Barta and Temple with polynomials for a quadratic-plus-quartic potential in a disc

(a) A particle in the unit disc, with ψ = 0 on the boundary, has H = −∇² + V with V = 12r² + 8r⁴ (ħ²/2m = 1). E₀ is its lowest energy. Enclose E₀.
(b) As in (a), with V = 12r² + 12r⁴.

Bounds are rounded outwards (lower ones down, upper ones up), the second level without V is rounded down, and energy variances are rounded up. Gaps and percentages come from the rounded numbers as printed.

(a) The ground state has no node, so work among radial states. Here ∇²ψ = ψ″ + ψ′/r, with weight r.

If ψ > 0 inside, Barta's inequality gives E₀ ≥ inf U, where U = Hψ/ψ.

For ψ = (1 − r²)(1 − r²/3) = 1 − 4r²/3 + r⁴/3, Hψ = 16/3 + 20r²/3 − 8r⁴ − 20r⁶/3 + 8r⁸/3, and
  (3 − r²)(U − 16/3) = 124r²/3 + 12r⁴ − 8r⁶ = r⁴(12 − 8r²) + 124r²/3 ≥ 0
so E₀ ≥ 16/3 > 5.3333.

For ψ = (1 − r²)(1 − 11r²/10 + 3r⁴/5) = 1 − 21r²/10 + 17r⁴/10 − 3r⁶/5, Hψ = 42/5 − 76r²/5 + 22r⁴/5 + 18r⁶/5 + 32r⁸/5 − 24r¹⁰/5, and
  (1 − r)(1 + r)(10 − 11r² + 6r⁴)(U − 42/5) = 122r²/5 − 494r⁴/5 + 432r⁶/5 + 64r⁸ − 48r¹⁰ = r²(r² − 1/2)²[(1 − r²)(32 + 48r²) + 491/8] + (841/40)r²(r² − 13/58)² ≥ 0
so E₀ ≥ 42/5 = 8.4.

Without V the second level of this sector is j² > 30, with j the second zero of the Bessel function of order 0. As
  V = 12r² + 8r⁴ ≥ 0
H's second level is E₁ ≥ 30 = ρ. If E₁ ≥ ρ, then (H − E₀)(H − ρ) ≥ 0, so a state of mean energy η < ρ and variance σ² gives Temple's bounds η − σ²/(ρ − η) ≤ E₀ ≤ η.

For ψ = 1 − 2r² + 7r⁴/5 − 2r⁶/5, (H − 9)ψ = −1 + 38r²/5 − 71r⁴/5 + 22r⁶/5 + 32r⁸/5 − 16r¹⁰/5. Averaging over the normalized measure, ⟨rⁿ⟩ = 2/(n + 2). Then
  ‖ψ‖² = ⟨1 − 4r² + 34r⁴/5 − 32r⁶/5 + 89r⁸/25 − 28r¹⁰/25 + 4r¹²/25⟩ = 1 − 2 + 34/15 − 8/5 + 89/125 − 14/75 + 4/175 = 188/875
  (ψ, (H − 9)ψ) = ⟨−1 + 48r²/5 − 154r⁴/5 + 1096r⁶/25 − 633r⁸/25 − 104r¹⁰/25 + 68r¹²/5 − 176r¹⁴/25 + 32r¹⁶/25⟩ = −1 + 24/5 − 154/15 + 274/25 − 633/125 − 52/75 + 68/35 − 22/25 + 32/225 = −464/7875
  ‖(H − 9)ψ‖² = ⟨1 − 76r²/5 + 2154r⁴/25 − 5616r⁶/25 + 6393r⁸/25 − 532r¹⁰/25 − 5276r¹²/25 + 736r¹⁴/5 + 64r¹⁶/5 − 1024r¹⁸/25 + 256r²⁰/25⟩ = 1 − 38/5 + 718/25 − 1404/25 + 6393/125 − 266/75 − 5276/175 + 92/5 + 64/45 − 512/125 + 256/275 = 5708/86625
so η = 9 + (−464/7875)/(188/875) = 3691/423 and σ² = (5708/86625)/(188/875) − (116/423)² < 0.232. Thus E₀ ≥ 3691/423 − 0.232/(30 − 3691/423) > 8.7148.

So 8.7148 ≤ E₀ ≤ 8.7258, a gap of 0.18% of the kinetic energy (6.06). Numerically (uncertified) E₀ ≈ 8.71979. On the same scale the lower bounds 5.3333, 8.4000 and 8.7148 miss it by 56%, 5.3% and 0.082%, and the upper by 0.099%.

(b) For ψ = (1 − r²)(1 − r²/3) = 1 − 4r²/3 + r⁴/3, Hψ = 16/3 + 20r²/3 − 4r⁴ − 12r⁶ + 4r⁸, and
  (3 − r²)(U − 16/3) = 124r²/3 + 24r⁴ − 12r⁶ = r⁴(24 − 12r²) + 124r²/3 ≥ 0
so E₀ ≥ 16/3 > 5.3333.

For ψ = (1 − r²)(1 − 7r²/6 + 2r⁴/3) = 1 − 13r²/6 + 11r⁴/6 − 2r⁶/3, Hψ = 26/3 − 52r²/3 + 10r⁴ − 4r⁶ + 14r⁸ − 8r¹⁰, and
  (1 − r)(1 + r)(6 − 7r² + 4r⁴)(U − 26/3) = 26r²/3 − 106r⁴/3 + 32r⁶/3 + 84r⁸ − 48r¹⁰ = r²(r² − 1/3)²[r²(52 − 48r²) + 1343/48] + (363/16)r²(r² − 49/99)² ≥ 0
so E₀ ≥ 26/3 > 8.6666.

As
  V = 12r² + 12r⁴ ≥ 0
H's second level is E₁ ≥ 30 = ρ.

For ψ = 1 − 13r²/6 + 5r⁴/3 − r⁶/2, (H − 9)ψ = −1/3 + 29r²/6 − 11r⁴ − 3r⁶/2 + 14r⁸ − 6r¹⁰. Averaging over the normalized measure, ⟨rⁿ⟩ = 2/(n + 2). Then
  ‖ψ‖² = ⟨1 − 13r²/3 + 289r⁴/36 − 74r⁶/9 + 89r⁸/18 − 5r¹⁰/3 + r¹²/4⟩ = 1 − 13/6 + 289/108 − 37/18 + 89/90 − 5/18 + 1/28 = 379/1890
  (ψ, (H − 9)ψ) = ⟨−1/3 + 50r²/9 − 793r⁴/36 + 275r⁶/9 − 7r⁸/2 − 100r¹⁰/3 + 445r¹²/12 − 17r¹⁴ + 3r¹⁶⟩ = −1/3 + 25/9 − 793/108 + 275/36 − 7/10 − 50/9 + 445/84 − 17/8 + 1/3 = −67/7560
  ‖(H − 9)ψ‖² = ⟨1/9 − 29r²/9 + 1105r⁴/36 − 316r⁶/3 + 583r⁸/6 + 517r¹⁰/3 − 1455r¹²/4 + 90r¹⁴ + 214r¹⁶ − 168r¹⁸ + 36r²⁰⟩ = 1/9 − 29/18 + 1105/108 − 79/3 + 583/30 + 517/18 − 1455/28 + 45/4 + 214/9 − 84/5 + 36/11 = 3739/41580
so η = 9 + (−67/7560)/(379/1890) = 13577/1516 and σ² = (3739/41580)/(379/1890) − (67/1516)² < 0.447. Thus E₀ ≥ 13577/1516 − 0.447/(30 − 13577/1516) > 8.9345.

So 8.9345 ≤ E₀ ≤ 8.9559, a gap of 0.35% of the kinetic energy (6.13). Numerically (uncertified) E₀ ≈ 8.94999. On the same scale the lower bounds 5.3333, 8.6666 and 8.9345 miss it by 59%, 4.6% and 0.25%, and the upper by 0.096%.